Spin-3/2 Ising model on the Shastry–Sutherland lattice, with J₁, J₂, J₃, h and D

The infinite Shastry–Sutherland lattice has sites (1,−2), (−2,−1), (2,1), (−1,2), repeated with periods (6,0) and (0,6), with metric R² = x² + y². Each site has a doubled spin S = ±1 or ±3, and H = Σ J SᵢSⱼ + Σ D Sᵢ² − Σ h Sᵢ, counting each pair once, with couplings labelled by symmetry class.

class | R² | example | pairs per site
1 | 8 | (4,−1) to (2,1) | 1/2
2 | 10 | (2,1) to (−1,2) | 2
3 | 20 | (−2,−1) to (2,1) | 1

Bound the ground-state energy per site, E₀, for (J₁, J₂, J₃, h, D) = (6, 1, −1, 2, 1), (6, 3, 2, 4, 5), (−6, 2, 2, 21, 4), (−5, −1, 2, 1, −1), (4, 2, 1, 23, 1), (3, 2, −2, 22, 2) and (12, 6, 3, 32, 7).

With spatial averages M = ⟨S⟩, Q = ⟨S²⟩ and C = ⟨SᵢSⱼ⟩, the energy per site is E = (1/2)J₁C₁ + 2J₂C₂ + J₃C₃ − hM + DQ. An inequality that holds in every state of a small cluster can be averaged over all the cluster's symmetry images. That makes it a linear constraint on these moments in any configuration, periodic or not. Below, a, b, c, … are the values on a cluster's sites, in order, and brackets give the classes of their pairs. Each step adds a constraint that the last optimum violates, and minimizes E again. The steps were picked from a wider search, with the final certificate known.

For (6, 1, −1, 2, 1), E = −2M + Q + 3C₁ + 2C₂ − C₃. Term by term, E ≥ −59 at the moments (M, Q, C₁, C₂, C₃) = (3, 1, −9, −9, 9).
On the site a (2,1), ⟨(a−2)²⟩ = 4 − 4M + Q ≥ 1, as the sum is odd, so L₁ = 3 − 4M + Q ≥ 0. It was −8 at the last optimum; now linear programming gives E ≥ −55 at (1, 1, −9, −9, 9).
On (4,−1), (2,1) [in class 1], (a+b−1)² ≥ 1 gives L₂ = −2M + Q + C₁ ≥ 0. It was −10; now E ≥ −45 at (0, 9, −9, −9, 9).
On the triangle a (2,1), b (−1,2), c (1,4) [bc in class 1; ab, ac in 2], (a+2b+2c)² ≥ 1 gives L₃ = −1 + 9Q + 8C₁ + 8C₂ ≥ 0. It was −64; now E ≥ −29 at (3, 9, −3, −7, 9).
On (2,1), (−1,2) [in class 2], (a+b−1)² ≥ 1 gives L₄ = −2M + Q + C₂ ≥ 0. It was −4, but (2, 9, −5, −5, 9) still reaches −29.
On the sites of L₂, −3a − 3b + ab ≥ −9 in all 4² states, so L₅ = 9 − 6M + C₁ ≥ 0. It was −8, but (0, 9, −9, −1, 9) still reaches −29.
On the sites of L₃, (a+3b+3c)² ≥ 1 gives L₆ = −1 + 19Q + 18C₁ + 12C₂ ≥ 0. It was −4; now E ≥ −257/9 at (1/9, 9, −25/3, −5/3, 9).
On the sites of L₃, ab + ac + bc ≥ −9 in all 4³ states, so L₇ = 9 + C₁ + 2C₂ ≥ 0. It was −8/3; now E ≥ −27 at (0, 9, −9, 0, 9).
The certificate is E + 27 = L₂ + L₇ + (9 + C₁) + (9 − C₃), in which no term is negative. From above, a search of periodic cells suggests S = −3 where 3x + y ≡ 1, 11 mod 12; otherwise S = +3 (8-site cell). Per cell SᵢSⱼ sums to −36 over 4, 0 over 16 and 72 over 8 pairs, which matches the optimum, so E₀ = −27.
Relative to the ordering energy (a uniformly random configuration’s energy minus this one’s), 5 + 27 = 32, the gap went 100%, 88%, 56%, 6.3%, 6.3%, 6.3%, 4.9%, 0, and dropping one constraint reopens it to 1.3% (L₂) or 4.9% (L₇). For general couplings the multipliers are h/2 on L₂, J₂ on L₇, (h − 2D)/2 on (9 − Q), (J₁ − 2J₂ − h)/2 on (9 + C₁) and −J₃ on (9 − C₃). Varying h alone, the proof holds for 2 ≤ h ≤ 4.

For (6, 3, 2, 4, 5), E = −4M + 5Q + 3C₁ + 6C₂ + 2C₃. With L₁ to L₇, E ≥ −436/17 at (−3, 25/17, 101/17, −127/17, −9).
On the square a (1,−2), b (−2,−1), c (2,1), d (−1,2) [ab, ac, bd, cd in 2; ad, bc in 3], ⟨(a+b+c+d−1)²⟩ = 1 − 8M + 4Q + 8C₂ + 4C₃ ≥ 1, so L₈ = −2M + Q + 2C₂ + C₃ ≥ 0. It was −280/17; now E ≥ −24/19 at (−4/19, 163/19, −9, 0, −9).
On the sites of L₂, (a+b+1)² ≥ 1 gives L₉ = 2M + Q + C₁ ≥ 0. It was −16/19; now E ≥ −8/7 at (0, 55/7, −55/7, −4/7, −47/7).
On the sites of L₃, 3b² + 3c² + 2ab + 2ac + 6bc ≥ 0 in all 4³ states, so L₁₀ = 3Q + 3C₁ + 2C₂ ≥ 0. It was −8/7; now E ≥ 0 at (2/3, 19/3, −5, −2, −1).
The certificate is E = 2L₈ + L₁₀. Take S = −3 where x ≡ 2 mod 3; otherwise S = +3 (4-site cell). Per cell SᵢSⱼ sums to −18 over 2, 0 over 8 and −36 over 4 pairs, and the moments are (0, 9, −9, 0, −9), so E₀ = 0.
Relative to the ordering energy, 25, the gap went 103%, 5.1%, 4.6%, 0, and dropping one constraint reopens it to 103% (L₈) or 4.6% (L₁₀).

For (−6, 2, 2, 21, 4), E = −21M + 4Q − 3C₁ + 4C₂ + 2C₃. With L₁ to L₁₀, E ≥ −60 at (3, 9, 9, −3, 3).
On the sites of L₄, (a+b−3)² ≥ 1 gives L₁₁ = 4 − 6M + Q + C₂ ≥ 0. It was −8; now E ≥ −54 at (7/3, 19/3, 9, 11/3, −9).
On (−2,−1), (2,1) [in class 3], (a+b−1)² ≥ 1 gives L₁₂ = −2M + Q + C₃ ≥ 0. It was −22/3; now E ≥ −275/6 at (13/6, 9, 9, 0, −14/3).
On the sites of L₁₂, −3a − 3b + ab ≥ −9 in all 4² states, so L₁₃ = 9 − 6M + C₃ ≥ 0. It was −26/3; now E ≥ −83/2 at (13/10, 19/5, 9, 0, −6/5).
On the sites of L₂, (a−b+1)² ≥ 1 gives L₁₄ = Q − C₁ ≥ 0. It was −26/5; now E ≥ −293/8 at (13/8, 9, 9, −13/4, 3/4).
On the sites of L₄, −3a − 3b + ab ≥ −9 in all 4² states, so L₁₅ = 9 − 6M + C₂ ≥ 0. It was −4; now E ≥ −227/8 at (11/8, 5, 5, −3/4, −3/4).
On the sites of L₈, ⟨(a+b+c+d−5)²⟩ = 25 − 40M + 4Q + 8C₂ + 4C₃ ≥ 1, so L₁₆ = 6 − 10M + Q + 2C₂ + C₃ ≥ 0. It was −5; now E ≥ −45/2 at (3/2, 9, 9, 0, 0).
The certificate is E + 45/2 = (1/8)L₁₃ + 3L₁₄ + (1/4)L₁₅ + (15/8)L₁₆ + (7/8)(9 − Q). Take S = −3 where x + y ≡ 1, 5 mod 12; otherwise S = +3 (8-site cell). Per cell SᵢSⱼ sums to 36 over 4, 0 over 16 and 0 over 8 pairs, which matches the optimum, so E₀ = −45/2.
Relative to the ordering energy, 20 + 45/2 = 85/2, the gap went 88%, 74%, 55%, 45%, 33%, 14%, 0, and dropping one constraint reopens it to 3.5% (L₁₃), 36% (L₁₄), 2.4% (L₁₅) or 14% (L₁₆). For general couplings the multipliers are (2J₃ + h − 12J₂)/8 on L₁₃, −J₁/2 on L₁₄, (h − 4J₂ − 6J₃)/4 on L₁₅, (12J₂ + 6J₃ − h)/8 on L₁₆ and (12J₂ + 6J₃ − 4J₁ − h − 8D)/8 on (9 − Q). Varying h alone, the proof holds for 20 ≤ h ≤ 28.

For (−5, −1, 2, 1, −1), E = −M − Q − (5/2)C₁ − 2C₂ + 2C₃. With L₁ to L₁₆, E ≥ −135/2 at (0, 9, 9, 9, −9).
On (1,−2), (2,1), (−1,2) [ab, bc in 2; ac in 3], (a−b+c)² ≥ 1 gives L₁₇ = −1 + 3Q − 4C₂ + 2C₃ ≥ 0. It was −28; now E ≥ −107/2 at (0, 9, 9, 2, −9).
On the sites of L₁₇, (2a−b+2c)² ≥ 1 gives L₁₈ = −1 + 9Q − 8C₂ + 8C₃ ≥ 0. It was −8; now E ≥ −311/6 at (1/3, 9, 9, 3, −7).
On the sites of L₈, ⟨(b+c−a−d+1)²⟩ = 1 + 4Q − 8C₂ + 4C₃ ≥ 1, so L₁₉ = Q − 2C₂ + C₃ ≥ 0. It was −4; now E ≥ −99/2 at (0, 9, 9, 0, −9).
The certificate is E + 99/2 = (1/6)L₁₃ + L₁₉ + 2(9 − Q) + (5/2)(9 − C₁) + (5/6)(9 + C₃). Take S = −3 where x − y ≡ 1 mod 4; otherwise S = +3 (8-site cell). Per cell SᵢSⱼ sums to 36 over 4, 0 over 16 and −72 over 8 pairs, which matches the optimum, so E₀ = −99/2.
Relative to the ordering energy, −5 + 99/2 = 89/2, the gap went 40%, 9.0%, 5.2%, 0, and dropping one constraint reopens it to 5.2% (L₁₉). Dropping just L₁₃ costs nothing. The simpler choice of S = +3 everywhere has moments (3, 9, 9, 9, 9), so the certificate's nonzero term is 9 + C₃ = 18, and it lies (5/6)·18 = 15 above the lower bound.

For (4, 2, 1, 23, 1), E = −23M + Q + 2C₁ + 4C₂ + C₃. With L₁ to L₁₉, E ≥ −31 at (1, 49/9, −3, −3, 41/9).
On the sites of L₃, (a+b+c−4)² ≥ 1 gives L₂₀ = 15 − 24M + 3Q + 2C₁ + 4C₂ ≥ 0. It was −32/3, but (1, 9, −3, −3, 1) still reaches −31.
On the square a (1,−2), b (−2,−1), c (2,1), d (−1,2), add these lines, whose means follow the arrows:
  −3(a + b + c + d) → −12M
  ab + ac + bd + cd → 4C₂
  ad + bc → 2C₃
Over 4⁴ states the least sum is −18, so L₂₁ = 9 − 6M + 2C₂ + C₃ ≥ 0. It was −2; now E ≥ −29 at (1, 9, −3, −3, 3).
The certificate is E + 29 = (7/6)L₅ + (1/6)L₇ + (1/3)L₁₅ + (1/3)L₂₀ + L₂₁. Take S = −3 where y ≡ 1, 5 mod 9; otherwise S = +3 (12-site cell). Per cell SᵢSⱼ sums to −18 over 6, −72 over 24 and 36 over 12 pairs, which matches the optimum, so E₀ = −29.
Relative to the ordering energy, 5 + 29 = 34, the gap went 5.9%, 5.9%, 0, and dropping one constraint reopens it to 14% (L₅), 1.3% (L₇), 5.9% (L₂₀) or 5.9% (L₂₁). Dropping just L₁₅ costs nothing. As M = 1 − (1/18)L₅ + (1/18)L₇ − (1/9)L₁₅, any configuration within ε of E₀ has 1 − (1/3)ε ≤ M ≤ 1 + (1/3)ε.

For (3, 2, −2, 22, 2), E = −22M + 2Q + (3/2)C₁ + 4C₂ − 2C₃. With L₁ to L₂₁, E ≥ −77/2 at (1, 9, −3, −3, 9).
On a (1,−2), b (−4,1), c (2,1), d (−1,2), e (1,4) [de in 1; ac, bd, cd, ce in 2; ad in 3; ab, be in a further class 5, with R² = 34; ae, bc in a further class 6, with R² = 36], ⟨(b+c+2d+e−a−5)²⟩ = 25 − 40M + 8Q + 4C₁ + 8C₂ − 4C₃ ≥ 1, so L₂₂ = 6 − 10M + 2Q + C₁ + 2C₂ − C₃ ≥ 0. It was −4; now E ≥ −33 at (3/2, 9, 0, 0, 9).
The certificate is E + 33 = (1/8)L₅ + (5/4)L₁₅ + (11/8)L₂₂ + (3/4)(9 − Q) + (5/8)(9 − C₃). Take S = −3 where x + y ≡ 1, 11 mod 12; otherwise S = +3 (8-site cell). Per cell SᵢSⱼ sums to 0 over 4, 0 over 16 and 72 over 8 pairs, which matches the optimum, so E₀ = −33.
Relative to the ordering energy, 10 + 33 = 43, the gap went 13%, 0, and dropping one constraint reopens it to 3.5% (L₅), 12% (L₁₅) or 13% (L₂₂). As C₂ = −(3/4)L₅ − (1/2)L₁₅ + (3/4)L₂₂ + (3/2)(9 − Q) − (3/4)(9 − C₃), any configuration within ε of E₀ has −6ε ≤ C₂ ≤ 2ε.

For (12, 6, 3, 32, 7), E = −32M + 7Q + 6C₁ + 12C₂ + 3C₃. With L₁ to L₂₂, E ≥ −34 at (2/3, 19/3, −5, −2, −1).
On a (1,−2), b (4,−1), c (2,1), d (−1,2), e (5,2), f (1,4), add:
  −6(a + e) − 12(b + c + d + f) → −60M
  6(b² + c²) + 3(d² + f²) → 18Q
  12bc + 6df → 18C₁
  4(ab + ac + be + ce) → 16C₂
  2(ad + ef) → 4C₃
Over 4⁶ states the least sum is −36, so L₂₃ = 18 − 30M + 9Q + 9C₁ + 8C₂ + 2C₃ ≥ 0. It was −8; now E ≥ −214/7 at (2/3, 19/3, −27/7, −18/7, 1/7).
On a (−1,−4), b (1,−2), c (−2,−1), d (4,−1), e (−4,1), f (2,1), g (−1,2), k (1,4), add:
  −5(a + d + e + k) − 17(b + c + f + g) → −88M
  4(b² + c² + f² + g²) + 2(a² + d² + e² + k²) → 24Q
  4(ab + ce + df + gk) → 16C₁
  6(bc + bf + cg + fg) + 2(ac + bd + eg + fk) → 32C₂
  4(bg + cf) → 8C₃
  af + be + ck + dg − (ad + ae + dk + ek) → 0, in class 5
Over 4⁸ states the least sum is −24, so L₂₄ = 3 − 11M + 3Q + 2C₁ + 4C₂ + C₃ ≥ 0. It was −67/21; now E ≥ −170/7 at (3/7, 55/7, −45/7, −9/7, −27/7).
On a cluster of 6 sites, optimized weights (not listed), checked on all 4⁶ states, give L₂₅ = 144 − 102M + 21Q + 29C₁ + 48C₂ + 8C₃ ≥ 0. It was −96/7; now E ≥ −2394/103 at (51/103, 759/103, −621/103, −81/103, −459/103).
The certificate is E + 2394/103 = (43/309)L₅ + (188/309)L₂₁ + (11/618)L₂₃ + (180/103)L₂₄ + (47/618)L₂₅. Take S = −3 where x ≡ 2 mod 6; S = −1 for 1; otherwise S = +3 (4-site cell). Per cell SᵢSⱼ sums to −12 over 2, 0 over 8 and −24 over 4 pairs, and the moments are (1/2, 7, −6, 0, −6), so −2394/103 ≤ E₀ ≤ −21. The gap, (180/103)·(1/2) + (47/618)·18 = 231/103, comes from L₂₄ = 1/2 and L₂₅ = 18. The search did not close it.
Relative to the ordering energy, 35 + 21 = 56, the gap went 23%, 17%, 5.9%, 4.0%, and dropping one constraint widens it to 4.7% (L₅), 6.0% (L₂₁), 4.1% (L₂₃), 12% (L₂₄) or 5.9% (L₂₅).

The searches whose results were kept took 2 s.